An infinite triangular sheet of Hg, with a cell of 4.6 bohr and model ions

The sheet has two axes of 4.6 bohr at 120°, and each cell holds Hg at (0, 0, 0), given as two fractions of those axes and a height z in bohr. The atoms are clamped model ions, with Z = 2, r_c = 1 for Hg. They repel as point charges, and attract an electron by −Z[erf(2r/r_c + 2) + erf(2r/r_c − 2)]/2r. Electrons, N = 2 per cell, move in all of three-dimensional space with kinetic energy p²/2 and repulsion 1/r (atomic units). Bound the ground-state energy per cell, e, in the limit of large periodic supercells. Then do the same for a second geometry (triangular sheet), with N = 2. That sheet has two axes of 8.2 bohr at 120°, and each cell holds Hg at (0, 0, 0), given as two fractions of those axes and a height z in bohr.

Bounds are rounded outwards (lower ones down, upper ones up). Gaps, percentages and bounds on energy differences come from the printed numbers.

From below. Replace the repulsion by erf(r/s)/r with s = 2.2, which is smaller and has a positive Fourier transform. Its energy then lies above its tangent at any reference charge (Onsager). Neutralize each ion by Gaussian clouds ∝ exp(−r²/w²), with the charges 1.1 (w = 1.9) + 0.9 (w = 2.3). The electrons become independent, and a cloud of charge q adds q erf(r/√(w² + s²))/r to its ion's potential, which makes it short-ranged:

r | 0.7 | 1 | 3 | 4 | 6
Hg | 0.17 | −0.28 | −0.11 | −0.031 | −0.0018

The constants per cell are −N/(s√π) = −0.5129 for the electrons' self-energy, −0.6143 for the clouds', and 0.2063 from the leftover repulsions Σqq′ erfc(d/√(w² + w′² + s²))/d between sites at distance d. They come from these pairs, at unrounded d:

pair | d | number per cell | energy
Hg–Hg | 4.600 | 3 | 0.2021
Hg–Hg | 7.967 | 3 | 0.0036
Hg–Hg | 9.200 | 3 | 0.0006
others | – | – | 9×10⁻⁶

Neumann walls can only lower the levels, so cut space at a centred slab of thickness 12. Outside it the potential exceeds −0.0031, so nothing there lies below the Fermi level, −0.0681. Each screened ion's potential is negative from the walls on, so adding its mirror images lowers the potential inside and makes it periodic. Those bands are certified with 451 cosine and plane waves, where a Schur complement for the others costs 0.00011 (partly a fixed safety margin on the levels), and on 324 k-points, where concavity in k costs 0.0026. With both allowances they sum to at least −0.4167, and the occupied ones, with all but the farthest waves' part of that complement, are:

band | parity | near k = 0 | sampled range | electrons | energy
1 | even in z | −0.375 | −0.375 to 0.029 | 1.84 | −0.4011
2 | odd in z | −0.095 | −0.095 to 0.298 | 0.16 | −0.0129
The energies total −0.4140. Concavity, the farthest waves and rounding take off another 0.0027.

From above. Take Bloch orbitals that vanish on the walls (414 waves, periodic parts frozen around each of 100 k-points). Confining the electric field to the slab can only raise its energy (Thomson), which bounds the electrostatics by an Ewald sum over mirror images, whose cores only repel. The freezing damps exchange at separation r by no more than a factor 1 − (r/21)², and what lies beyond is negative and dropped.

trial state | kinetic | ions and Hartree ≤ | exchange ≤ | e ≤ | time
unpolarized | 0.4489 | −0.9848 | −0.3906 | −0.926 | 7 s

The lower bound depends on the clouds as follows, each with its own s. The sums list the three constants in the order above, and gaps are relative to the trial state's exchange energy.

clouds | s | constants + bands | e ≥ | gap to −0.926, over 0.3906 | time
points (w = 0) | 2.8 | −0.4030 − 0.8060 + 0.0527 − 0.2732 | −1.430 | 129% | 0.7 s
2 (w = 2.1) | 2.2 | −0.5129 − 0.6106 + 0.2085 − 0.4228 | −1.338 | 105% | 0.7 s
1.1 (w = 1.9) + 0.9 (w = 2.3) | 2.2 | −0.5129 − 0.6143 + 0.2063 − 0.4167 | −1.338 | 105% | 0.5 s

At fixed clouds, s trades two losses, measured here in the best trial state: the dropped repulsion erfc(r/s)/r, mirror images included, and the energy of the density's fluctuations about its mean.

s | dropped repulsion | fluctuations | constants + bands | e ≥
0.99 | 0.0327 | 0.777 | −1.1398 − 0.7282 + 0.0980 − 0.0712 | −1.842
1.5 | 0.0782 | 0.418 | −0.7523 − 0.6840 + 0.1315 − 0.1564 | −1.462
2.2 | 0.175 | 0.221 | −0.5129 − 0.6143 + 0.2063 − 0.4167 | −1.338
2.8 | 0.289 | 0.144 | −0.4030 − 0.5554 + 0.2975 − 0.7246 | −1.386
3.3 | 0.401 | 0.107 | −0.3419 − 0.5102 + 0.3913 − 1.0155 | −1.477

The walls can also be moved in. The spreads are the electrons' uncertified rms z.

slab | potential outside ≥ | e ≥ (Neumann) | spread | e ≤ (Dirichlet) | spread
7 | −0.098 | −1.388 | 1.61 | −0.874 | 1.18
10 | −0.014 | −1.342 | 1.54 | −0.918 | 1.48
12 | −0.0031 | −1.338 | 1.52 | −0.926 | 1.55

So −1.338 ≤ e ≤ −0.926, a gap of 0.206 per electron. Per cell it is 105% of the trial exchange energy and 44% of the upper bound's size. Narrowing the slab to 7 costs 0.050 below and 0.052 above. At s = 2.2 the two losses make up 42.5% and 53.6% of the gap, and the band sum's allowances 0.7%, which leaves 3.2% for the rest.

The second sheet. With s = 3.4 and the clouds 1.1 (w = 2.1) + 0.9 (w = 2.2), the pair terms include 0.0160 from 3 Hg–Hg at 8.200. In a slab of 12, the floor outside is −0.014 and the bands fill to −0.185:

band | parity | near k = 0 | sampled range | electrons | energy
1 | even in z | −0.232 | −0.232 to −0.185 | 2 | −0.4060
Concavity, the farthest waves and rounding take off another 0.0027.

trial state | kinetic | ions and Hartree ≤ | exchange ≤ | e ≤ | time
unpolarized | 0.3138 | −0.9410 | −0.3479 | −0.975 | 5 s

clouds | s | constants + bands | e ≥ | gap to −0.975, over 0.3479 | time
points (w = 0) | 3.8 | −0.2969 − 0.5939 + 0.0033 − 0.3559 | −1.244 | 77% | 1 s
2 (w = 2.1) | 3.4 | −0.3319 − 0.4999 + 0.0149 − 0.4029 | −1.220 | 70% | 1 s
1.1 (w = 2.1) + 0.9 (w = 2.2) | 3.4 | −0.3319 − 0.4953 + 0.0160 − 0.4087 | −1.220 | 70% | 1 s

s | dropped repulsion | fluctuations | constants + bands | e ≥
1.5 | 0.0358 | 0.439 | −0.7523 − 0.6669 + 0.0009 − 0.0614 | −1.480
2.4 | 0.0785 | 0.195 | −0.4702 − 0.5834 + 0.0040 − 0.2119 | −1.262
3.4 | 0.134 | 0.0973 | −0.3319 − 0.4953 + 0.0160 − 0.4087 | −1.220
4.2 | 0.186 | 0.0617 | −0.2687 − 0.4356 + 0.0370 − 0.5718 | −1.240
5.1 | 0.255 | 0.0400 | −0.2213 − 0.3803 + 0.0748 − 0.7633 | −1.291

slab | potential outside ≥ | e ≥ (Neumann) | spread | e ≤ (Dirichlet) | spread
7 | −0.15 | −1.298 | 1.63 | −0.914 | 1.20
10 | −0.036 | −1.226 | 1.58 | −0.968 | 1.47
12 | −0.014 | −1.220 | 1.53 | −0.975 | 1.55

So −1.220 ≤ e ≤ −0.975, a gap of 0.123 per electron. Per atom, the second energy minus the first lies between −0.294 and 0.363, though the upper bounds alone differ by −0.049.